The Neumann gap of a polyomino of 24 squares

· · · · · A B ·
· · · · · C D E
F G H I · J · ·
K · L M N O · ·
P Q R S T U · ·
V W · · · · · ·
· X · · · · · ·

With ∂ψ/∂n = 0 on the boundary of these 24 unit squares, the continuum −∇² has λ₁ = 0. Bound λ₂. Refine the bounds with high-order elements.

Bounds are rounded outwards (lower ones down, upper ones up). Widths come from the printed bounds.

Let m be the mean of ψ on a square. Over adjacent pairs, Σ(m − m′)² ≤ ∫|∇ψ|², and the variance within the squares is at most ∫|∇ψ|²/π². Adding the variances between and within them gives 1/λ₂ ≤ 1/a + 1/π², where a is the gap of the squares' graph Laplacian.

Dropping BD, FK, HL, LR, NT, OU and VW leaves a tree. Join every pair of squares by its path. By Cauchy–Schwarz, 24/a is at most the largest total length of the paths through one link.

link | smaller side | sizes | each side's summed distances to it | total length
MS | KPQRSTUVWX | 10, 14 | 24, 43 | 10×14 + 14×24 + 10×43 = 906
MN | ABCDEJNO | 8, 16 | 24, 45 | 8×16 + 16×24 + 8×45 = 872
NO | ABCDEJO | 7, 17 | 17, 61 | 7×17 + 17×17 + 7×61 = 835
RS | KPQRVWX | 7, 17 | 14, 60 | 7×17 + 17×14 + 7×60 = 777
JO | ABCDEJ | 6, 18 | 11, 78 | 6×18 + 18×11 + 6×78 = 774
QR | KPQVWX | 6, 18 | 8, 77 | 6×18 + 18×8 + 6×77 = 714
CJ | ABCDE | 5, 19 | 6, 96 | 5×19 + 19×6 + 5×96 = 689
IM | FGHI | 4, 20 | 6, 67 | 4×20 + 20×6 + 4×67 = 468
PQ | KPV | 3, 21 | 2, 98 | 3×21 + 21×2 + 3×98 = 399
HI | FGH | 3, 21 | 3, 87 | 3×21 + 21×3 + 3×87 = 387
AC | AB | 2, 22 | 1, 118 | 2×22 + 22×1 + 2×118 = 302
CD | DE | 2, 22 | 1, 118 | 2×22 + 22×1 + 2×118 = 302
GH | FG | 2, 22 | 1, 108 | 2×22 + 22×1 + 2×108 = 282
QW | WX | 2, 22 | 1, 100 | 2×22 + 22×1 + 2×100 = 266
ST | TU | 2, 22 | 1, 78 | 2×22 + 22×1 + 2×78 = 222
AB | B | 1, 23 | 0, 140 | 23 + 140 = 163
DE | E | 1, 23 | 0, 140 | 23 + 140 = 163
FG | F | 1, 23 | 0, 130 | 23 + 130 = 153
WX | X | 1, 23 | 0, 122 | 23 + 122 = 145
KP | K | 1, 23 | 0, 120 | 23 + 120 = 143
PV | V | 1, 23 | 0, 120 | 23 + 120 = 143
TU | U | 1, 23 | 0, 100 | 23 + 100 = 123
LM | L | 1, 23 | 0, 76 | 23 + 76 = 99

So a ≥ 4/151 and λ₂ ≥ 0.0264. The full Laplacian has the diagonal (2, 2, 3, 3, 1, 2, 2, 3, 2, 2, 2, 3, 4, 3, 3, 3, 3, 3, 3, 3, 2, 2, 3, 1). With 0.0606 taken off it, the pivots are 1.94, 1.42, 2.24, 1.41, 0.229, 1.94, 1.42, 2.24, 1.49, 0.412, 1.16, 2.32, 2.51, 2.54, 0.117, 2.04, 2.45, 1.81, 1.14, −2.49, 16.1, 1.29, 1.07, 0.0014. Only T's is negative, so a > 0.0606 and λ₂ ≥ 0.0602. From above, try a bilinear ψ with these corner values:

  ·   ·   ·   ·   ·  23  23  23   ·
  ·   ·   ·   ·   ·  21  22  23  24
−12 −11  −9  −6  −6  16  18  23  24
−12 −11  −8  −6  −3   7   9   ·   ·
−12 −12  −9  −6  −2   2   4   ·   ·
−13 −12 −11  −6  −2   1   3   ·   ·
−13 −13 −13   ·   ·   ·   ·   ·   ·
  · −14 −14   ·   ·   ·   ·   ·   ·

Summed from A to X, ∫|∇ψ|² = (16 + 4 + 136 + 94 + 6 + 6 + 40 + 40 + 36 + 510 + 4 + 40 + 76 + 354 + 174 + 4 + 34 + 106 + 96 + 76 + 30 + 4 + 16 + 6)/6 = 318, ∫ψ² = (17830 + 18634 + 13408 + 16684 + 19884 + 4764 + 3442 + 1912 + 1008 + 5880 + 4972 + 1912 + 688 + 204 + 1176 + 5404 + 4372 + 2356 + 624 + 40 + 240 + 5854 + 5410 + 6564)/36 = 7959/2 and ∫ψ = −1/4. Without its mean, ψ gives λ₂ ≤ 0.0800. On triangles of diameter h, Crouzeix–Raviart elements with Liu's correction, and conforming linear ones, give these lower and upper bounds:

h | edges | lower | upper | width/upper | time
1 | 162 | 0.0654 | 0.0802 | 18% | 20 ms
1/2 | 612 | 0.0692 | 0.0751 | 7.9% | 30 ms
1/4 | 2376 | 0.0708 | 0.0732 | 3.3% | 70 ms
1/8 | 9360 | 0.07149 | 0.07240 | 1.3% | 0.7 s (also bounding λ₃ to λ₆)

The finest mesh also proves λ₃ ≥ ρ = 0.273. For a normalized trial state u of energy Λ < ρ and a field σ with div σ = −Λu and σ·n = 0 on the walls, let η² = ∫|σ − ∇u|². Lehmann–Goerisch gives 1/λ₂ ≤ 1/Λ + ρη²/(Λ²(ρ − Λ)).

degree | triangles | η² | lower | upper Λ | width/upper | time
2 | 96 | 0.0018 | 0.0708 | 0.0732 | 3.3% | 30 ms
3 | 336, graded | 2.3×10⁻⁵ | 0.071919 | 0.0719511 | 0.045% | 70 ms
4 | 576, graded | 6.5×10⁻⁷ | 0.07193390 | 0.071934792 | 0.0012% | 0.2 s